The ⁵S terms of g¹² with Coulomb repulsion on a sphere: a test of Hund's first rule by pair counting

Twelve electrons occupy the 18 states of one l = 4 shell, without spin–orbit coupling. With n_λ the number of pairs of orbital angular momentum λ,
H = 100 n₀ + 17 n₁ + 20 n₂ − 7 n₃ − n₄ − 17 n₅ − 6 n₆ − 18 n₇ + 20 n₈,
scaled and rounded from Coulomb repulsion on a sphere's surface, less its monopole part. Bound E, the lowest of the two ⁵S terms, and compare it with the term that Hund's rules pick.

Bounds are rounded outwards (lower ones down, upper ones up), and the distance to Hund's term up. Gaps and percentages come from the printed numbers.

Hund's term ⁷M occurs once and contains the determinant with m = 4, …, −4 up and m = 4, 3, 2 down. That has n₀ = 1/3, n₁ = 4, n₂ = 5/3, n₃ = 28/3, n₄ = 3, n₅ = 599/39, n₆ = 13/3, n₇ = 290/13 and n₈ = 17/3, so E(⁷M) ≈ −508.97.

Minimizing ⟨H⟩ over mean n_λ ≥ 0, under conditions that every state obeys, bounds E from below. Of the 66 pairs, spin 2 makes Y = n₁ + n₃ + n₅ + n₇ = S(S + 1)/2 + 3·12·10/8 = 48 triplets. L = 0 fixes X = 2 n₁ + 6 n₂ + 12 n₃ + 20 n₄ + 30 n₅ + 42 n₆ + 56 n₇ + 72 n₈ at 0 + 12·10·20 = 2400. So E ≥ −931.9, at n₅ = 522/13, n₆ = 18 and n₇ = 102/13. The squares of the charge and spin multipoles of rank k ≤ 8 can't be negative: G_k = 12 + 2 Σ R_k n_λ ≥ 0 and G′_k = 36 + 2 (Σ_(λ odd) − 3 Σ_(λ even)) R_k n_λ ≥ 0, with the 6j symbol R_k = 9(−1)^λ{4 4 λ; 4 4 k}. The six holes form pairs too. In a channel of w = 2λ + 1 (singlet) or 3(2λ + 1) (triplet) states, reordering the operators counts h_λ = n_λ + w(1 − 2·12/18) ≥ 0 of them, so n₀ ≥ 1/3, n₁ ≥ 3, n₂ ≥ 5/3, n₃ ≥ 7, n₄ ≥ 3, n₅ ≥ 11, n₆ ≥ 13/3, n₇ ≥ 15 and n₈ ≥ 17/3. With v particles unpaired (the seniority), the quasi-spin Casimir gives n₀ = (12 − v)(8 − v)/36. The levels divide into 1 with v = 4 and 1 with v = 6, so n₀ ≤ 8/9.

Each step imposes the violated condition that raises the bound most. Only the closest runners-up are named, and bounds come from the unrounded minima.
1. G₂ = 12 + (1540 n₀ + 1309 n₁ + 883 n₂ + 334 n₃ − 230 n₄ − 665 n₅ − 791 n₆ − 392 n₇ + 784 n₈)/770 is −45.2 there. Imposing G₂ ≥ 0 gives E ≥ −665.1, at n₃ = 183/11, n₄ = 213/13, n₇ = 345/11 and n₈ = 21/13. In its place, n₈ ≥ 17/3 would give −778.0, n₁ ≥ 3 would give −833.1 and G′₆ (which was −21) would give −833.8.
2. G₄ = 12 + (2002 n₀ + 1001 n₁ − 299 n₂ − 949 n₃ − 467 n₄ + 581 n₅ + 721 n₆ − 784 n₇ + 196 n₈)/1001 is −35.7 there. Imposing G₄ ≥ 0 gives E ≥ −534.6, at n₁ = 206/25, n₃ ≈ 13.54, n₅ = 8/65, n₆ = 18 and n₇ ≈ 26.10. In its place, n₅ ≥ 11 would give −585.4, n₈ ≥ 17/3 would give −586.8 and G′₇ (which was −20) would give −615.6.
3. Imposing n₀ ≥ 1/3 gives E ≥ −513.7, at n₀ = 1/3, n₁ = 39/5, n₃ ≈ 13.60, n₅ ≈ 0.393, n₆ = 53/3 and n₇ ≈ 26.20. In its place, n₅ ≥ 11 would give −521.7.
4. Imposing n₅ ≥ 11 gives E ≥ −501.1, at n₀ = 1/3, n₁ ≈ 1.89, n₃ ≈ 18.62, n₅ = 11, n₆ = 823/70, n₇ ≈ 16.49 and n₈ ≈ 5.91. In its place, n₈ ≥ 17/3 would give −501.6.
5. Imposing n₂ ≥ 5/3 gives E ≥ −498.4, at n₀ = 1/3, n₁ ≈ 2.30, n₂ = 5/3, n₃ ≈ 16.05, n₅ = 11, n₆ ≈ 11.12, n₇ ≈ 18.65 and n₈ ≈ 4.88. In its place, G′₄ (which was −17) would give −500.2.
6. Imposing n₈ ≥ 17/3 gives E ≥ −496.8, at n₀ = 1/3, n₁ = 53/35, n₂ = 5/3, n₃ ≈ 16.715, n₅ ≈ 12.414, n₆ = 31/3, n₇ ≈ 17.357 and n₈ = 17/3. In its place, G′₄ (which was −13) would give −497.8.
7. Imposing n₁ ≥ 3 gives E ≥ −490.4, at n₀ = 1/3, n₁ = 3, n₂ = 5/3, n₃ = 854/99, n₄ = 260/33, n₅ ≈ 16.35, n₆ = 27/11, n₇ ≈ 20.02 and n₈ = 17/3. In its place, G₇ (which was −7.3) would give −493.3.
8. Imposing n₆ ≥ 13/3 gives E ≥ −486.6, at n₀ = 1/3, n₁ = 3, n₂ = 5/3, n₃ = 326/33, n₄ = 6, n₅ = 617/39, n₆ = 13/3, n₇ ≈ 19.30 and n₈ = 17/3. In its place, G₅ (which was −2.4) would give −488.2.
Now all 25 hold. The linear program's multipliers give a certificate, in which no term after the first is negative in this sector. Using Σ n_λ = 66,
H = −18974/39 + (4235/702) G₂ + (3304/39) h₀ + (413/39) h₂ + (58/3) h₈ + (197/13) h₁ + (80/39) h₆ − (148/13) (Y − 48) − (113/936) (X − 2400) ≥ −18974/39.

The best ⁵S vector in 90 determinants, with n_λ ≈ 0.44, 3.43, 3.19, 9.63, 3.45, 15.41, 5.10, 19.53, 5.83, gives E ≤ −432.4. Its excess of 54.2 over −486.6 comes from the certificate's terms (multiplier times value in the unrounded state), led by (4235/702)·2.96 for G₂ (33%), (413/39)·1.52 for h₂ (30%), (3304/39)·0.105 for h₀ (16%), (197/13)·0.429 for h₁ (12%) and (58/3)·0.161 for h₈ (6%). The linear program (6 ms) leaves a gap of 71% of 76.6, that vector's distance to ⁷M. For O cubic in the fermion operators, O†O + OO† ≥ 0 has no three-body part. These T1 and T2 conditions (0.1 s) raise the bound to −468.6 (gap 47%).
So 40.3 ≤ E − E(⁷M) ≤ 76.6, with the lower bound from the run with T1 and T2, whose own certificate isn't printed. The ⁵S terms obey Hund's first rule, as is proved from step 4 on.

Lower and upper bounds on the lowest term of each of these types, measured from ⁷M:
term | how many | linear program | + T1, T2 | at most
⁵S | 2 | 22.3 | 40.3 | 76.6
⁵P | 3 | 22.1 | 39.5 | 56.1
⁵D | 8 | 21.6 | 38.5 | 55.1
⁵F | 7 | 20.9 | 37.4 | 58.1
⁵G | 10 | 19.9 | 36.2 | 52.0
⁵H | 9 | 18.7 | 34.9 | 51.7
⁵I | 10 | 17.3 | 33.5 | 52.3
⁵K | 8 | 16.8 | 31.8 | 47.3
⁵L | 8 | 16.3 | 30.2 | 49.1